The dipole moment μ_z of p-quinone methide from density matrices under an energy cap

p-Quinone methide, C₇H₆O, is the planar ring C(O)–CH–CH–C(CH₂)–CH–CH, numbered 1 to 6 in that order, with O7 on C1 and C8 on C4. The ring atoms lie on a circle in the yz plane, with z pointing from its centre to C1 and numbers increasing from +z towards +y, and outside bonds are radial (120° angles within substituents). Its bonds, and their symmetric copies, are C1–C2 = 1.48, C2–C3 = 1.36, C3–C4 = 1.46, C1–O7 = 1.23, C4–C8 = 1.36 and C–H = 1.09 Å. Ĥ is the Coulomb Hamiltonian of 8 π electrons (48 more are frozen) in 8 orbitals: π₁² π₂² π₃² π₄² of Hartree–Fock (RHF) in cc-pVDZ, and the 4 virtual π combinations closest to the STO-3G space. Its rounded integrals define a finite-basis problem, not the continuum one. Energies are in mEh, with totals counted from E(RHF) = −343.420 Eh. The Fock levels are π₁ −551 (29% on C1), π₂ −477 (29% on C4), π₃ −381, π₄ −328 (31% on C8), π₅ 109 (29% on C8), π₆ 250, π₇ 301 (30% on C1) and π₈ 452. Percentages are uncertified weights of orbitals on atoms and, below, of vectors in excitations i → a of the RHF determinant (only the largest are listed).

ψ is the lowest of 924 ¹A₁ states (in C₂v), and A is the dipole moment μ_z, Σqz over all charges q, about the centre of nuclear charge (in D). Operators are projected on these states. Enclose ⟨A⟩ in ψ by semidefinite programs over the 616 elements of the one- and two-electron density matrices, given the electron number N, the spin S and an upper bound U on the energy. Bounds are rounded outwards. Widths are taken from the printed bounds; other table entries, intermediate steps and diagnostics use unrounded values.

The one-electron matrix of A has the rounded eigenvalues −12.9, −7.2, −3.4, −3.3, 3, 3.1, 6.8, 13.1, and the frozen electrons add 0.4. Filling the unrounded ones from either end with 4 pairs gives A₋ = −54 ≤ A ≤ A₊ = 53. Shell by shell, RHF gives 0.350 (frozen electrons) − 2×5.161 (π₁) + 2×0.267 (π₂) − 2×0.132 (π₃) + 2×2.331 (π₄) ≈ −5.04. Every state has ⟨O†O⟩ ≥ 0 for O ~ aa (D), a†a† (Q) and a†a (G), and ⟨O†O + OO†⟩ ≥ 0 for aaa (T1). For O ~ a†a that keep its spin and spatial symmetry, the eigenstate ψ also obeys 16 Brillouin equations ⟨[Ĥ, O]⟩ = 0 (B) and, being the lowest, stability, ⟨[O†, [Ĥ, O]]⟩ ≥ 0 (St). So ⟨A⟩ lies between the extremes of A over all density matrices that pass these tests and have ⟨Ĥ⟩ ≤ U; no gap is needed. With U = −103.28, from full CI, verified dual solutions give these intervals, whose widths are in units of 1.33, the distance from RHF's −5.04 to the uncertified true −3.71:
conditions | largest block | seconds | energy ≥ | ⟨A⟩ | width
D and occupations ≤ 2 | 24 | 0.47 | −2173 | [−44, 36] | 60
DQ | 24 | 0.63 | −968 | [−21, 15] | 27
DQG | 40 | 1.6 | −115 | [−7.0, −0.9] | 4.6
DQG + B | 40 | 1.4 | −115 | [−5.1, −2.6] | 1.9
DQG + T1 | 94 | 6.7 | −106.6 | [−5.4, −2.1] | 2.5
DQG + T1 + B | 94 | 6.3 | −106.6 | [−4.3, −3.1] | 0.90

B removes 59% of the DQG width. It cannot raise the energy bound, since the relaxed set is closed under orbital rotations. T1 takes the distance from that bound to U from 11.72 to 3.32, for which a square-root law predicts a width of 6.1×√(3.32/11.72) ≈ 3.2; it is 3.3. Keeping occupations between 0 and 2, DQG + B gives [−6.0, −2.2] without D, [−5.8, −2.4] without Q and [−20, 13] without G.

On states of this N and S, with the squares O†O sorted by O's spin, the DQG certificates read, with rounded multipliers, A + 7.0 ⪰ 0.133(U − Ĥ) + squares, whose mean in ψ includes 42% from singlet G, 18% from singlet D and 18% from triplet G; and −0.9 − A ⪰ 0.127(U − Ĥ) + squares, whose mean in ψ includes 48% from singlet G, 20% from singlet D and 15% from triplet G. DQG's extreme one-electron density matrices (uncertified) differ most in:
element | of A | at the minimum | in ψ | at the maximum
π₄–π₅ | 6.2 | −0.149 | 0.062 | 0.206
π₃–π₆ | 3.2 | −0.044 | −0.001 | 0.055
π₅ | 1.7 | 0.130 | 0.127 | 0.188
π₂–π₇ | 1.6 | −0.010 | 0.027 | 0.039
The minimum has |⟨[Ĥ, O]⟩| = 170 for the rotation of π₄ into π₅, and a violated doublet T1 condition, led by a(π₄) a(π₄) a(π₆). The maximum has |⟨[Ĥ, O]⟩| = 170 for the rotation of π₄ into π₅, and a violated doublet T1 condition, led by a(π₃) a(π₃) a(π₆).

Looser caps give these intervals, beside the extremes over genuine states under the same cap:
cap U | all ¹A₁ states (uncertified) | DQG | DQG + B | DQG + B + St
none | – | [−54, 53] | [−52, 51] | [−28, 23]
0 (RHF) | [−13, 5] | [−14, 6] | [−8.8, 0.7] | [−8.8, 0.7]
−94.0 (CISD) | [−6.4, −1.1] | [−8.1, 0.1] | [−5.5, −2.1] | [−5.5, −2.1]
−103.28 (full CI) | [−3.79, −3.64] | [−7.0, −0.9] | [−5.1, −2.6] | [−5.1, −2.6]

Under the RHF and CISD caps, DQG + B gives a narrower interval than perfect knowledge of which density matrices belong to states would. With no cap, B and St leave 48% of DQG's interval, and B alone 96%. The RHF value, −5.04, is first excluded by DQG + T1 + B, and that proves that correlation in this space raises ⟨A⟩ by 0.7 to 2.0 D. ⟨A⟩ is negative, as DQG is the first to prove.